A sum of squares for spinless fermions on a graph of six sites and eight bonds

The c are fermion operators, and n = c†c. There are N particles. Enclose the lowest eigenvalue E₀ of
  (a) H = −n₁n₂ − n₁n₃ − n₂n₄ − n₂n₅ − n₃n₄ − n₃n₅ − n₄n₆ − n₅n₆ − (3c†₁c₂ + 3c†₁c₃ + 2c†₂c₄ + 2c†₂c₅ + 2c†₃c₄ + 2c†₃c₅ + 3c†₄c₆ + 3c†₅c₆ + h.c.); N = 3
  (b) H = n₁n₂ + n₁n₃ − 2n₂n₄ − 2n₂n₅ − 2n₃n₄ − 2n₃n₅ + n₄n₆ + n₅n₆ − (c†₁c₂ + c†₁c₃ + 2c†₂c₄ + 2c†₂c₅ + 2c†₃c₄ + 2c†₃c₅ + c†₄c₆ + c†₅c₆ + h.c.); N = 3

Bounds are rounded outwards (lower ones down, upper ones up). Unless stated otherwise, percentages come from the rounded numbers as printed.

(a) The aim is to write the energy as a constant plus squares A†A, whose means cannot be negative. H is unchanged by complex conjugation and the site permutations (1 6)(2 4 3 5) and (2 3). Average the ground state over the group that these generate, and write ≃ between operators that then have equal means. Then H ≃ −24c†₁c₂ − 16c†₂c₄ − 4n₁n₂ − 4n₂n₄. Take
  A₁ = 5c₃ − 8c₄ − 6c₅ + 8c₆ + 2n₃c₄ + 3n₄c₂ − 2n₄c₃
    A₁†A₁ = 25n₃ + 64n₄ + 36n₅ + 64n₆ + 9n₂n₄ − 44n₃n₄ − (40c†₃c₄ + 30c†₃c₅ − 40c†₃c₆ − 48c†₄c₅ + 64c†₄c₆ + 48c†₅c₆ + 12n₃c†₄c₅ − 16n₃c†₄c₆ − 9n₄c†₂c₃ + 18n₄c†₂c₅ − 24n₄c†₂c₆ − 12n₄c†₃c₅ + 16n₄c†₃c₆ + h.c.) ≃ 64n₁ + 125n₂ − 224c†₁c₂ + 80c†₁c₄ + 96c†₂c₃ − 140c†₂c₄ − 35n₂n₄ + 16n₂c†₁c₄ − 12n₂c†₃c₄ + 32n₄c†₁c₂ − 6n₄c†₂c₃
  A₂ = 10c†₁ + 9c†₂ + 9c†₃ + 5c†₄ + 3c†₅ − n₃c†₅
    A₂†A₂ = 296 − 100n₁ − 81n₂ − 86n₃ − 25n₄ − 9n₅ + 5n₃n₅ − (90c†₁c₂ + 90c†₁c₃ + 50c†₁c₄ + 30c†₁c₅ + 81c†₂c₃ + 45c†₂c₄ + 27c†₂c₅ + 45c†₃c₄ + 18c†₃c₅ + 15c†₄c₅ − 10n₃c†₁c₅ − 9n₃c†₂c₅ − 5n₃c†₄c₅ + h.c.) ≃ 296 − 100n₁ − 201n₂ − 360c†₁c₂ − 160c†₁c₄ − 192c†₂c₃ − 270c†₂c₄ + 5n₂n₄ + 20n₂c†₁c₄ + 18n₂c†₃c₄ + 10n₄c†₂c₃
  A₃ = 4n₅ − 2c†₁c₃ − 3c†₅c₃ − 3n₃n₅
    A₃†A₃ = 13n₃ + 16n₅ − 4n₁n₃ − 24n₃n₅ − (12c†₃c₅ + 6n₃c†₁c₅ + 8n₅c†₁c₃ + h.c.) ≃ 29n₂ − 24c†₂c₄ − 4n₁n₂ − 24n₂n₄ − 12n₂c†₁c₄ − 16n₄c†₁c₂
  A₄ = 9n₆ − 8c†₆c₄ − 8n₄n₆
    A₄†A₄ = 64n₄ + 81n₆ − 144n₄n₆ − (72c†₄c₆ + h.c.) ≃ 81n₁ + 64n₂ − 144c†₁c₂ − 144n₁n₂
  (Σn − 3) ≃ −3 + 2n₁ + 4n₂, whose mean is 0
Let W = 2A₁†A₁ + A₂†A₂ + 4A₃†A₃ + A₄†A₄ − 57(Σn − 3), and compare it with the energy term by term:
operator | coefficient in W | in 40H
c†₁c₂ | 2·(−224) − 360 − 144 = −952 | −960
c†₂c₄ | 2·(−140) − 270 + 4·(−24) = −646 | −640
n₁n₂ | 4·(−4) − 144 = −160 | −160
n₂n₄ | 2·(−35) + 5 + 4·(−24) = −161 | −160
n₂ | 2·125 − 201 + 4·29 + 64 − 57·4 = 1 | 0
c†₁c₄ | 2·80 − 160 = 0 | 0
n₄c†₂c₃ | 2·(−6) + 10 = −2 | 0
c†₂c₃ | 2·96 − 192 = 0 | 0
n₂c†₃c₄ | 2·(−12) + 18 = −6 | 0
n₁ | 2·64 − 100 + 81 − 57·2 = −5 | 0
n₂c†₁c₄ | 2·16 + 20 + 4·(−12) = 4 | 0
n₄c†₁c₂ | 2·32 + 4·(−16) = 0 | 0
1 | 296 − 57·(−3) = 467 | 0
So 40H ≃ W − 467 + 5n₁ − n₂ − 8c†₁c₂ + 6c†₂c₄ + n₂n₄ − 4n₂c†₁c₄ + 6n₂c†₃c₄ + 2n₄c†₂c₃. As ⟨W⟩ ≥ 0 and products of n's have means in [0, 1] and the other terms in [−½, ½], E₀ ≥ (−467 − 1 − 4 − 3 − 2 − 3 − 1)/40 = −12.025.

For an upper bound, fill the orthogonal orbitals (−2, 0, 0, 3, 3, 4), (0, −1, 1, 0, 0, 0) and (3, 2, 2, 1, 1, 0). Then γᵢⱼ = ⟨c†ᵢcⱼ⟩ is the sum of vᵢvⱼ/|v|² over the orbitals v, so γ₁₁ = 11/19, γ₂₂ = γ₃₃ = 27/38, γ₄₄ = γ₅₅ = 11/38, γ₆₆ = 8/19, γ₁₂ = γ₁₃ = γ₄₆ = γ₅₆ = 6/19, γ₂₄ = γ₂₅ = γ₃₄ = γ₃₅ = 2/19. By Wick's theorem, ⟨nᵢnⱼ⟩ = γᵢᵢγⱼⱼ − γᵢⱼ², so ⟨n₁n₂⟩ = ⟨n₁n₃⟩ = 225/722, ⟨n₂n₄⟩ = ⟨n₂n₅⟩ = ⟨n₃n₄⟩ = ⟨n₃n₅⟩ = 281/1444, ⟨n₄n₆⟩ = ⟨n₅n₆⟩ = 8/361. This gives −24·(6/19) − 16·(2/19) = −176/19 from the hopping and −2·(225/722) − 4·(281/1444) − 2·(8/361) = −522/361 from the interaction. So ⟨H⟩ = −3866/361 ≤ −10.7091.

Hence −12.025 ≤ E₀ ≤ −10.7091, a gap of 14% of the energy that the trial state gains by hopping (9.263). Numerically (uncertified) E₀ ≈ −10.7555, so the lower bound has 96% of the slack. Of the unrounded lower bound's slack in the ground state, in shares rounded to add up, the squares in turn hold 22%, 7%, 37%, 5%, and the leftover terms 29%.

(b) Average as before. Then H ≃ −8c†₁c₂ − 16c†₂c₄ + 4n₁n₂ − 8n₂n₄. Take
  A₁ = c₂ + c₃ − 3c₄ − 3c₅ + 6c₆
    A₁†A₁ = n₂ + n₃ + 9n₄ + 9n₅ + 36n₆ + (c†₂c₃ − 3c†₂c₄ − 3c†₂c₅ + 6c†₂c₆ − 3c†₃c₄ − 3c†₃c₅ + 6c†₃c₆ + 9c†₄c₅ − 18c†₄c₆ − 18c†₅c₆ + h.c.) ≃ 36n₁ + 20n₂ − 72c†₁c₂ + 24c†₁c₄ + 20c†₂c₃ − 24c†₂c₄
  A₂ = c†₁ + 5c†₂ + 7c†₃ + c†₄ + 11c†₅ + 3c†₆
    A₂†A₂ = 206 − n₁ − 25n₂ − 49n₃ − n₄ − 121n₅ − 9n₆ − (5c†₁c₂ + 7c†₁c₃ + c†₁c₄ + 11c†₁c₅ + 3c†₁c₆ + 35c†₂c₃ + 5c†₂c₄ + 55c†₂c₅ + 15c†₂c₆ + 7c†₃c₄ + 77c†₃c₅ + 21c†₃c₆ + 11c†₄c₅ + 3c†₄c₆ + 33c†₅c₆ + h.c.) ≃ 206 − 10n₁ − 196n₂ − 96c†₁c₂ − 96c†₁c₄ − 6c†₁c₆ − 92c†₂c₃ − 288c†₂c₄
  A₃ = n₂ − c†₂c₄ − n₂n₄ − n₄n₆
    A₃†A₃ = n₂ + n₄ − 2n₂n₄ + n₄n₆ − (c†₂c₄ + h.c.) ≃ 2n₂ − 2c†₂c₄ + n₁n₂ − 2n₂n₄
  (Σn − 3) ≃ −3 + 2n₁ + 4n₂, whose mean is 0
Let W = 4A₁†A₁ + A₂†A₂ + 192A₃†A₃ − 67(Σn − 3):
operator | in W | in 48H
c†₁c₂ | 4·(−72) − 96 = −384 | −384
c†₂c₄ | 4·(−24) − 288 + 192·(−2) = −768 | −768
n₁n₂ | 192 | 192
n₂n₄ | 192·(−2) = −384 | −384
n₂ | 4·20 − 196 + 192·2 − 67·4 = 0 | 0
c†₂c₃ | 4·20 − 92 = −12 | 0
c†₁c₄ | 4·24 − 96 = 0 | 0
n₁ | 4·36 − 10 − 67·2 = 0 | 0
c†₁c₆ | −6 | 0
1 | 206 − 67·(−3) = 407 | 0
So 48H ≃ W − 407 + 6c†₁c₆ + 12c†₂c₃. Thus E₀ ≥ (−407 − 3 − 6)/48 = −26/3 ≥ −8.6667.

For an upper bound, take the state (unnormalized; a ket lists its sites' occupations, and its own creation operators stand in the order of those sites):
  |110100⟩ − |110010⟩ − |101100⟩ + |101010⟩ − 7|011100⟩ + 7|011010⟩ + 7|010110⟩ + |010101⟩ − |010011⟩ − 7|001110⟩ − |001101⟩ + |001011⟩ on sites 1, 2, 3, 4, 5 and 6, with ⟨c†₁c₂⟩ = ⟨c†₁c₃⟩ = ⟨c†₄c₆⟩ = ⟨c†₅c₆⟩ = 7/102, ⟨c†₂c₄⟩ = ⟨c†₂c₅⟩ = ⟨c†₃c₄⟩ = ⟨c†₃c₅⟩ = 49/204, ⟨n₁n₂⟩ = ⟨n₁n₃⟩ = ⟨n₄n₆⟩ = ⟨n₅n₆⟩ = 1/102, ⟨n₂n₄⟩ = ⟨n₂n₅⟩ = ⟨n₃n₄⟩ = ⟨n₃n₅⟩ = 25/51
This gives −8·(7/102) − 16·(49/204) = −224/51 from the hopping and 4·(1/102) − 8·(25/51) = −66/17 from the interaction. So ⟨H⟩ = −422/51 ≤ −8.2745.

Hence −8.6667 ≤ E₀ ≤ −8.2745, a gap of 8.9% of the energy that the trial state gains by hopping (4.392). Numerically E₀ ≈ −8.2749, so the lower bound has over 99% of the slack. The squares hold 28%, 12%, 28%, and the leftover terms 32%.